Free energy of a spin-3/2 Heisenberg cluster of six sites

Quantum spins a, b, c, d, e, f of size 3/2 have H = ΣJ S·S′ = a·c + b·c + b·d + b·e + c·d + c·f + d·e + d·f + e·f. With ħ and Boltzmann's constant 1, bound F = −T ln Z at T = 5.

Bounds are rounded outwards (lower ones down, upper ones up), and the gaps between them come from the printed numbers.

There are 4⁶ = 4096 states. With X = S(S + 1) = 15/4, the means mₙ of Hⁿ over them are m₁ = 0, m₂ = ΣJ²XX′/3 = (9×(15/4)²)/3 = 675/16 and, with four triangles, bcd, bde, cdf and def, m₃ = (2/3)ΣΠ(JX) − ΣJ³XX′/6 = (2/3)(4×3375/64) − (2025/16)/6 = 3825/32. Exact integer traces give the next ones as 1420245/256, 10767225/256, 4893890535/4096.

Adding angular momenta, c·(a + f) ≥ −6, (b·c + b·d + c·d) ≥ −21/4, b·e ≥ −15/4 and (d·e + d·f + e·f) ≥ −21/4, so H ≥ −81/4. Parallel spins give the ceiling 81/4.

Z/4096 is the mean over the spectrum of φ(x) = exp(−(1/5)x), whose derivatives alternate in sign. A Gauss, Radau or Lobatto rule replaces the spectrum by a few weighted nodes with the same first K moments. It fixes none, one or both of those two ends as nodes, and the others are the roots of an orthogonal polynomial. By Hermite's remainder it overestimates Z if it has a node at −81/4, and otherwise underestimates it.
K = 2: Radau gives (25/268) φ(−81/4) + (243/268) φ(25/12) ≈ 5.354 + 0.598, so F ≥ −50.508.
   Radau gives (243/268) φ(−25/12) + (25/268) φ(81/4) ≈ 1.375 + 0.002, so F ≤ −43.188.
K = 3: Lobatto gives 0.044126 φ(−81/4) + 0.8974 φ(−0.3249) + 0.05852 φ(81/4) ≈ 2.5327 + 0.9576 + 0.0010, so F ≥ −47.841.
   Gauss, from the roots of 48x² − 136x − 2025, gives 0.60655 φ(−5.2312) + 0.3934 φ(8.065) ≈ 1.7268 + 0.0784, so F ≤ −44.542.
K = 4: Radau, from the roots of 45360x² − 304104x − 1547825, gives 0.01576 φ(−81/4) + 0.71336 φ(−3.3829) + 0.2709 φ(10.09) ≈ 0.9046 + 1.4033 + 0.0360, so F ≥ −45.848.
   Radau, from the roots of 16560x² + 40872x − 515725, gives 0.4276 φ(−6.949) + 0.54668 φ(4.481) + 0.025751 φ(81/4) ≈ 1.7164 + 0.2231 + 0.0004, so F ≤ −44.902.
K = 5: Lobatto, from the roots of x² − 0.91986x − 32.244, gives 0.007514 φ(−81/4) + 0.54694 φ(−5.2370) + 0.4262 φ(6.157) + 0.01939 φ(81/4) ≈ 0.4313 + 1.5589 + 0.1244 + 0.0003, so F ≥ −45.334.
   Gauss, from the roots of x³ − 6.2104x² − 113.91x + 142.47, gives 0.26284 φ(−8.722) + 0.62435 φ(1.188) + 0.11281 φ(13.74) ≈ 1.5041 + 0.4923 + 0.0072, so F ≤ −45.063.
K = 6: Radau, from the roots of x³ − 10.9141x² − 82.3737x + 302.974, gives 0.0035096 φ(−81/4) + 0.37877 φ(−7.0083) + 0.5396 φ(2.873) + 0.07811 φ(15.05) ≈ 0.2014 + 1.5385 + 0.3038 + 0.0039, so F ≥ −45.173.
   Radau, from the roots of x³ + 1.82018x² − 94.0875x − 107.625, gives 0.163842 φ(−10.089) + 0.602245 φ(−1.1345) + 0.221309 φ(9.4031) + 0.0126037 φ(81/4) ≈ 1.232 + 0.756 + 0.034 + 0.0002, so F ≤ −45.109.

Twenty traces took 14 s. Gaps are relative to −T ln 4096 − F, which is 3.54 at the last row's midpoint, and K = 11 is skipped.
K | F ≥ | F ≤ | gap
6 | −45.173 | −45.109 | 1.8%
7 | −45.135 | −45.121 | 0.40%
8 | −45.1272 | −45.1244 | 0.079%
9 | −45.12547 | −45.12501 | 0.013%
10 | −45.125211 | −45.125132 | 0.0022%
12 | −45.1251552 | −45.1251535 | 4.8×10⁻⁵%
For the lower bound at K = 6, the bond-by-bond floor −135/4 gives −45.303, and the floor −15.97 from a certified diagonalization gives −45.150.

The susceptibility has χT = tr M²e^(−H/T)/Z, with M = ΣSᶻ. The same rules bound that trace, on the spectrum weighted by M², and it is divided by the opposite bound on Z. The mean of M² over all states is ΣX/3 = 15/2, that of M²H is (2/9)ΣJXX′ = 225/8, and higher powers of H give 14925/32, 639915/128, 44253075/512, 2651003845/2048. With K = 12:
T | F ≥ | F ≤ | χT ≥ | χT ≤
20 | −167.362 | −167.361 | 6.268 | 6.269
10 | −85.101 | −85.100 | 5.333 | 5.334
5 | −45.126 | −45.125 | 4.065 | 4.066
5/2 | −26.887 | −26.885 | 2.785 | 2.791
5/4 | −19.94 | −19.65 | 1.51 | 2.80